Error bounds on the occupation of 8a″ in trimethylphosphine

Trimethylphosphine, C₃H₉P, has the SMILES CP(C)C, whose order numbers its heavy atoms. The conformer taken has these (x, y, z) in Å and their images under x → −x: C1 (1.40, 0.05, 0.81), P2 (0, 0.94, 0), C4 (0, 0.05, −1.61), H on C1 (1.46, 0.34, 1.86), H on C1 (1.29, −1.04, 0.74), H on C1 (2.34, 0.34, 0.33), H on C4 (0, −1.04, −1.49), H on C4 (0.88, 0.34, −2.19). Ĥ is the Coulomb Hamiltonian of 8 electrons (34 more are frozen) in 7 orbitals: 6a″² 13a′² 7a″² 14a′² of Hartree–Fock (RHF) in cc-pVDZ, and the span of their 3 most occupied MP2 natural virtuals. Its rounded integrals define a finite-basis problem, not the continuum one. Energies are in mEh, with totals counted from E(RHF) = −459.590 Eh. The Fock levels are 6a″ −532 (49% on H), 13a′ −449 (37% on C4), 7a″ −447, 14a′ −328 (76% on P2), 8a″ 349 (61% on P2), 15a′ 350 (61% on P2) and 16a′ 554. Percentages are uncertified weights of orbitals on atoms (all H together) and, below, of vectors in excitations i → a of the RHF determinant (only the largest are listed).

ψ is the lowest of 254 ¹A′ states (in Cs), and A is the occupation of 8a″, the number of electrons in that orbital. Operators are projected on these states. Enclose ⟨A⟩ in ψ from the means E, a and standard deviations σ, Δ of Ĥ, A in trial states φ: configuration interaction truncated by excitation rank. A sharp floor under the second level may be used. Bounds are rounded outwards. Widths are taken from the printed bounds; other table entries, intermediate steps and diagnostics use unrounded values.

As an exception, ratios quoted in the text come from the printed numbers. Bounds on sin θ are rounded up, and the worst-case cos θ down.

The one-electron matrix of A has the rounded eigenvalues 0 (×6), 1. Filling the unrounded ones from either end with 4 pairs gives A₋ = 0 ≤ A ≤ A₊ = 2. The determinant is an eigenstate of A, with Δ = 0, and its σ² = 160² is 13% 14a′² → 8a″², 13% 14a′² → 15a′² and 13% 13a′ 14a′ → 15a′ 16a′. The second ¹A′ level (96% 14a′ → 15a′), rounded down, is β = 406. A verified Cholesky factorization of Ĥ − β plus a rank-one term proves that only ψ lies below it (this step needs the whole matrix, and is not timed below).

Write ψ = φ cos θ + χ sin θ, with χ ⊥ φ. Any admixture of levels above β adds to the spread of φ's energy, so (Temple, Eckart) tan θ ≤ σ/(β − E), which for CISD is 24.59/(406 + 22.3): at worst, sin θ = 0.0574 and cos θ = 0.9983. If B ⪰ 0 has mean b in φ, Cauchy–Schwarz gives ⟨B⟩ ≥ ⟨ψ|B|φ⟩²/b ≥ (b cos θ − Δ sin θ)²/b for a positive bracket (Weinhold). Here a = 0.016 and Δ = 0.1698. For B = A the bracket is 0.016×0.9983 − 0.1698×0.0574 = 0.006, so ⟨A⟩ ≥ 0.006²/0.016 ≈ 0.002. For B = 2 − A the bracket is 1.984×0.9983 − 0.1698×0.0574 = 1.971, so ⟨A⟩ ≤ 2 − 1.971²/1.984 < 0.043.

The same steps for each trial state, with the milliseconds taken to find it, give:
φ | dimension | ms | E | σ | a | Δ | sin θ ≤ | lower | upper
RHF | 1 | <0.1 | 0.0 | 160 | 0.000 | 0 | 0.367 | A₋ | 0.27
CISD | 49 | 0.3 | −22.3 | 24.6 | 0.016 | 0.170 | 0.0574 | 0.002 | 0.043
CISDT | 131 | 0.7 | −22.4 | 21.1 | 0.017 | 0.170 | 0.0492 | 0.004 | 0.039
CISDTQ | 218 | 2 | −22.6 | 1.82 | 0.0170 | 0.173 | 0.00426 | 0.0155 | 0.0185
CISDTQ5 | 248 | 2 | −22.6 | 1.18 | 0.0170 | 0.173 | 0.00275 | 0.0160 | 0.0180

The width at CISDTQ5 is 12% of 0.0170, the distance from RHF's 0 to the uncertified true 0.0170.

Diagonalization (uncertified) gives E₀ = −22.57 and ⟨A⟩ = 0.01699, and locates the slack. For some of the trial states, the table compares the bound on sin θ that an exact E₀ would allow with the true value, and then shows what the error χ is made of and how much it changes ⟨A⟩:
φ | E − E₀ | Eckart's √((E − E₀)/(β − E₀)) | true sin θ | χ | cosine of χ and (A − a)φ | linear term, sin 2θ ⟨χ, Aφ⟩ | ⟨A⟩ − a
CISD | 0.28 | 0.026 | 0.012 | 65% quadruples | 0.092 | 0.00036 | 0.00054
CISDT | 0.20 | 0.022 | 0.0095 | 97% quadruples | 0.083 | 0.00027 | 0.00040
CISDTQ | 0.00099 | 0.0016 | 0.00055 | 61% 5-fold excitations | 0.014 | 2.6×10⁻⁶ | 3.2×10⁻⁶
CISDTQ5 | 0.00040 | 0.00097 | 0.00034 | 99% 6-fold excitations | 0.0079 | 9.2×10⁻⁷ | 1.2×10⁻⁶

At CISDT, the bound on sin θ is 5.2 times the truth: it allows for an error only 429 above E₀, while the root-mean-square excitation is 2220. For CISDT, (A − a)φ is 98% doubles and χ mainly quadruples, and taking the two as parallel overstates the linear term 12-fold.

With CISDTQ5's sin θ ≤ 0.00275, other observables are bounded too:
observable | range | RHF | a | Δ | lower | upper
number of promoted electrons, the total occupation of the orbitals that RHF leaves empty | [0, 6] | 0 | 0.0415 | 0.286 | 0.0399 | 0.0432
inverse-distance sum at C3, Σ1/r over the active electrons, with r measured from the C3 nucleus, averaged over its Cs images (in a₀⁻¹) | [2.03, 3.07] | 2.5846 | 2.5813 | 0.185 | 2.5802 | 2.5823

Varying P2–C4 (moving its two sides rigidly), with new orbitals, CISDTQ5 gives:
P2–C4 | β − E | σ | sin θ ≤ | range | a | Δ | lower | upper
1.60 Å | 449 | 0.845 | 0.00189 | [0, 2] | 0.0166 | 0.169 | 0.0159 | 0.0173
1.84 Å | 429 | 1.18 | 0.00275 | [0, 2] | 0.0170 | 0.173 | 0.0160 | 0.0180
2.20 Å | 342 | 2.30 | 0.00673 | [0, 2] | 0.0189 | 0.184 | 0.0165 | 0.0216
2.50 Å | 267 | 3.03 | 0.0114 | [0, 2] | 0.0197 | 0.187 | 0.0156 | 0.0242